Seven quantum particles joined as a network of 11 bonds: bounds from springs

Seven distinguishable particles of mass 1, except that numbers 1, 2 and 3 have mass 10, move in the three-dimensional continuum at zero total momentum. They are bonded along 16, 17, 26, 27, 36, 37, 45, 46, 47, 56, 57, and H = Σpᵢ²/2mᵢ + Σ_bonds v(r), with ħ = 1. Bound the ground-state energy E for v = ln r and v = r⁴.

Bounds are rounded outwards (lower ones down, upper ones up), and the constants in their formulas in the safe direction; error margins can move even an exact value by one in its last digit. Percentages come from the printed numbers.

If the kinetic energy is at least Σap², with each p conjugate to its bond, then E is at least the sum of the lowest levels e(a) of ap² + v. The naive split divides each particle's 1/2m equally among its bonds. Any springs kr²/2 on the bonds give a split that wastes nothing: if their ground state has ⟨r²⟩ = (3/2)D on a bond, then a = kD²/2 and p = Σₗ⟨rₗ·r⟩pₗ/⟨r²⟩ (optimized Hall–Post). In the tables D, a and e are rounded down in turn, and sums count each bond of a row. For k = 1 the normal modes' z = ω² solve (5z − 1)²(z − 4)(z − 5)(5z² − 36z + 34) = 0, and are 0.200, 0.200, 1.12, 4, 5, 6.08, so Σω = ΣD ≈ 8.65.
bonds | naive a | D | a
16, 17, 26, 27, 36, 37 | 1/40 + 1/10 = 1/8 | 0.64738 | 0.20955
45 | 1/6 + 1/6 = 1/3 | 0.99999 | 0.49999
46, 47, 56, 57 | 1/6 + 1/10 = 4/15 | 0.94243 | 0.44408

For v = ln r, scaling gives e(a) ≥ 1.04433 + (ln a)/2. The best springs obey k ∝ 1/D, solved by iteration (0.06 s) and rounded.
bond | naive e | e at k = 1 | tuned k | D | a | e
16 (×6) | 0.0046 | 0.2629 | 1 | 0.6762 | 0.2286 | 0.3064
45 | 0.4950 | 0.6977 | 0.49 | 1.3801 | 0.4666 | 0.6631
46 (×4) | 0.3834 | 0.6384 | 0.56 | 1.2035 | 0.4055 | 0.5930
Summing over bonds gives E ≥ 2.0562 (naive), 4.8287 (k = 1) and 4.8735 (tuned k). Parabolas α + 0.974 kr²/2 that touch v lie above it, so envelope theory gives Σα + (3/2)Σω ≤ −3.8387 + 11.1450 × √0.974, and E ≤ 7.1605. A Gaussian with variances sD has ⟨H⟩ ≤ 2.7863/s + 5.5 ln s + 3.3713, so E ≤ 5.1312 at s = 0.507. Write it as exp(−ρ²/4s). Any function of this hyperradius ρ sees at most −0.61918∇² + 11 ln ρ − 12.214 in 18 dimensions, the operator that reproduces those terms, so E ≤ 5.0810.
Thus 4.8735 ≤ E ≤ 5.0810. Relative to ⟨T⟩ = 5.5, the three splits fall short by 55%, 4.6% and 3.8%, and the envelope misses by 38%. Tuning the springs closes 18% of the gap left at k = 1.

For v = r⁴, scaling gives e(a) ≥ 3.79967 a^(2/3). The best springs obey k ∝ D, solved by iteration (0.06 s) and rounded.
bond | naive e | e at k = 1 | tuned k | D | a | e
16 (×6) | 0.949 | 1.3405 | 0.73 | 0.73812 | 0.19885 | 1.2944
45 | 1.826 | 2.3936 | 1 | 1.00758 | 0.50760 | 2.4178
46 (×4) | 1.574 | 2.2116 | 0.97 | 0.97867 | 0.46453 | 2.2790
Summing over bonds gives E ≥ 13.816 (naive), 19.2830 (k = 1) and 19.3002 (tuned k). Parabolas α + 3.32 kr²/2 that touch v lie below it, so envelope theory gives Σα + (3/2)Σω ≥ −5.485 + 12.056 × √3.32, and E ≥ 16.482. A Gaussian with variances sD has ⟨H⟩ ≤ 3.0142/s + 121.74 s², so E ≤ 19.545 at s = 0.231. Functions of its hyperradius see at most −0.66983∇² + 0.33817 ρ⁴ in 18 dimensions, so E ≤ 19.481.
Thus 19.3002 ≤ E ≤ 19.481. Relative to the best upper bound, the three splits fall short by 29%, 1.0% and 0.93%, and the envelope misses by 15%. Tuning the springs closes 9% of the gap left at k = 1.